Frustrating spins 1 on a polyhedron of 10 triangles and 1 quadrilateral

All 8 sites have spin s = 1. H = Σ J Sᵢ·Sⱼ over 17 bonds:
J = 4 on 3–5, 4–5, 5–6, 5–7
J = −1 on 1–6, 2–4, 3–6, 4–8, 6–7
J = x on 1–2, 1–8, 2–3, 2–6, 3–4, 4–7, 6–8, 7–8
As x rises from 0, bound the first point x* at which the ground state's total spin changes.

Bounds are rounded outwards (lower ones down, upper ones up), and the intercepts and slopes of the states' lines are rounded up. Percentages come from the printed bounds.

Write H = A + xB. For x ≤ 0, Lieb–Mattis applies to the sublattices {1,2,3,4,6,7,8} and {5}, of spins 7×1 = 7 and 1, so S = 6. Let E be the lowest energy with S = 6, and F that of the other 8 sectors. Certified diagonalization (<0.1 s) gives, at x = 0:
S | multiplets | energy ≥ | slope ⟨B⟩ ≤
2 | 280 | −21.607 | −4.743
3 | 238 | −22.531 | −2.754
4 | 154 | −23.388 | 0.164
5 | 76 | −24.143 | 3.519
6 | 28 | −24.839 | 7.786
7 | 7 | −8.868 | 7.821
8 | 1 | 10.999 | 8.001
The 2 sectors left out have energy ≥ −20.531.

Split B into solvable pieces, with S(…) summing spins:
  S₂·S(1,3,6) ≥ −1×(3 + 1) = −4; likewise S₈·S(1,6,7)
  S₄·S(3,7) ≥ −1×(2 + 1) = −3
So B ≥ −2×4 − 3 = −11. By Weyl, F ≥ −24.143 − 11x while E's state at x = 0 gives E ≤ −24.838 + 7.786x, so x* ≥ 0.695/18.786 ≥ 0.0369.

E and F are concave, so they lie above their chords and below their states' lines ⟨A⟩ + x⟨B⟩. The spin holds while one of E's lines is under F's chords, and has changed once one of F's lines is under E's chords. A coarse scan first finds the spin changed at x = 0.5, so start there.
x = 0.5: E ≥ −20.959 with line −24.823 + 7.731x, and F ≥ −24.472 (S = 2) with line −21.33 − 6.28x.
  −24.838 + 7.786x minus F's chord is −0.695 at 0 and 3.527 at 0.5, so x* ≥ 0.5×0.695/4.222 ≥ 0.082.
  S = 5's line from x = 0, −24.142 + 3.519x, minus E's chord is 0.697 at 0 and −1.4235 at 0.5, so x* ≤ 0.5×0.697/2.1205 ≤ 0.165.
x = 0.1: E ≥ −24.061 with line −24.837 + 7.777x, and F ≥ −23.805 (S = 5) with line −24.131 + 3.266x.
  [0, 0.1] is safe: at worst, at 0.1, −24.059 < −23.805.
  −24.837 + 7.777x minus F's chord is −0.2543 at 0.1 and 3.5235 at 0.5, so x* ≥ 0.1 + 0.4×0.2543/3.7778 ≥ 0.126.
  −24.131 + 3.266x minus E's chord is 0.2566 at 0.1 and −1.539 at 0.5, so x* ≤ 0.1 + 0.4×0.2566/1.7956 ≤ 0.158.
x = 0.17: E ≥ −23.517 with line −24.836 + 7.77x, and F ≥ −23.58 (S = 5) with line −24.117 + 3.163x.
  −24.836 + 7.77x minus F's chord is −0.254 at 0.1 and 0.0649 at 0.17, so x* ≥ 0.1 + 0.07×0.254/0.3189 ≥ 0.1557.
  −24.117 + 3.163x minus E's chord is 0.2603 at 0.1 and −0.06229 at 0.17, so x* ≤ 0.1 + 0.07×0.2603/0.32259 ≤ 0.1565.
x = 0.156: E ≥ −23.6249 with line −24.8371 + 7.771x, and F ≥ −23.6244 (S = 5) with line −24.1204 + 3.1801x.
  [0.1, 0.156] is safe: at worst, at 0.156, −23.6248 < −23.6244.
  −24.8371 + 7.771x minus F's chord is −0.000424 at 0.156 and 0.06397 at 0.17, so x* ≥ 0.156 + 0.014×0.000424/0.064394 ≥ 0.1560.
  −24.1204 + 3.1801x minus E's chord is 0.0005956 at 0.156 and −0.062783 at 0.17, so x* ≤ 0.156 + 0.014×0.0005956/0.0633786 ≤ 0.1562.

So 0.1560 ≤ x* ≤ 0.1562. The width is 0.13% of the lower end, and Weyl's bound reached 24% of that end. To first order in x, S = 5 would cross at (−24.143 + 24.839)/(7.786 − 3.519) ≈ 0.163. Classical spins start to cant near 0.160. Further diagonalization finds a ground state with S = 5 at x = 0.157; S = 2 at x = 0.5; S = 1 at x = 1; S = 0 at x = 1.5, 2, 3, 5 and 10.